A Landau-level droplet of seven spin-polarized fermions at L = 30 with Gaussian repulsion: bounds from smaller clusters

Seven spin-polarized fermions in the plane are restricted to one Landau level, with orbitals of angular momentum 0, 1, 2, … and total angular momentum L = 30, which leaves 28 states. A pair of relative angular momentum m (odd) has the energy V_m = (3/4)^m, as for a Gaussian potential in the lowest level. Bound the least interaction energy E.

Bounds are rounded outwards (lower ones down, upper ones up), the certificate's constant down, and the first term of each S(x) up. Gaps come from the printed numbers.

The energy is Σ V_m n_m, where n_m ≥ 0 is the mean number of pairs with that m, so conditions on the n_m bound it from below. The m of the 21 pairs sum to 7/2 times the part of L that isn't in the centre of mass, so Σ m n_m ≤ 7·30/2 = 105, a mean m ≤ 5. The optimum, on the convex hull of V_m, is n₅ = 21, with V₅ = 243/1024, so E ≥ 21·(243/1024) → 4.98.

The guiding-centre structure factor at wave number √x is a mean square. Averaged over directions, that says S(x) = 3.5 exp(x/2) + Σ n_m L_m(x) ≥ 0, with Laguerre's L_m. With the first term rounded up, that optimum has S(0.7) ≈ 4.97 + 21·(−0.573) ≈ −7.1. Imposing it at 19 points up to x = 5 gives 6.97, at n₁ ≈ 5.09, n₃ ≈ 4.09, n₇ ≈ 9.37 and n₉ ≈ 2.45 (rounded afterwards). The rounded certificate is V_m ≥ 0.68 − 0.0551 m + 0.318 L_m(0.6) + 0.00106 L_m(3) for m = 1, 3, …, 29, so E ≥ 21·0.68 − 0.0551·105 − 0.318·4.73 − 0.00106·15.69 ≥ 6.97.

Clusters give another bound. Let e_k(M) be the least energy of k particles with angular momentum M. Any k of the seven have the same energy per pair as the whole, and a mean internal M ≤ 30(k − 1)/6, so the lower convex hull of e_k over all M ≤ 30 bounds that energy. Only M near the mean are listed, but the hull also takes in the others, bounded by diagonalization or by the hull for k − 1.
k = 3, mean M ≤ 10: for M = 5 to 15, e₃ ≥ 1.6463, 1.3463, 1.3463, 1.178, 0.9, 0.9, 0.8222, 0.6023, 0.6023, 0.578, 0.4027. The hull rests on M = 9 and 12, so E ≥ (21/3)·[(2/3)·0.9 + (1/3)·0.6023] ≥ 5.60.
k = 4, mean M ≤ 15: for M = 10 to 20, e₄ ≥ 2.6189, 2.6189, 2.3539, 2.1856, 1.9264, 1.9264, 1.7992, 1.6661, 1.4251, 1.4251, 1.3632. The hull rests on M = 14 and 18, so E ≥ (21/6)·[(3/4)·1.9264 + (1/4)·1.4251] ≥ 6.30.
k = 5, mean M ≤ 20: for M = 15 to 25, e₅ ≥ 4.1446, 4.1446, 3.9294, 3.6185, 3.4762, 3.218, 3.218, 3, 2.86, 2.759, 2.5323. The hull rests on M = 20, so E ≥ (21/10)·3.218 ≥ 6.75.
k = 6, mean M ≤ 25: for M = 20 to 30, e₆ ≥ 6.2014, 5.8679, 5.8679, 5.6232, 5.3783, 5.1067, 4.9861, 4.7162, 4.7162, 4.5193, 4.2875. The hull rests on M = 21 and 27, so E ≥ (21/15)·[(1/3)·5.8679 + (2/3)·4.7162] ≥ 7.14.

From above, the best single configuration, in the orbitals 1, 2, 3, 4, 5, 7, 8, has n₁, n₃, …, n₁₅ ≈ 5.90, 4.32, 3.82, 3.04, 1.95, 1.08, 0.50, 0.39 and, from all its unrounded n_m, E ≤ 7.78. Diagonalization gives 5.50, 4.50, 4.13, 2.48, 1.88, 1.30, 0.73, 0.42 and E ≤ 7.56.
bound | largest matrix | E ≥ | gap/7.56 | time
pairs | 1 | 4.98 | 34% | –
pairs and S(x) | 1 | 6.97 | 7.8% | 5 ms
k = 3 | 19 | 5.60 | 26% | 10 ms
k = 4 | 84 | 6.30 | 17% | 20 ms
k = 5 | 141 | 6.75 | 11% | 40 ms
k = 6 | 110 | 7.14 | 5.6% | 20 ms

For L = 27 to 32, the best of these methods, rerun at each L, put E in [7.81, 8.10], [7.58, 7.76], [7.36, 7.76], [7.14, 7.56], [6.91, 7.26], [6.69, 7.03]. So it falls strictly on reaching L = 28, where the lowest state can't be a centre-of-mass excitation.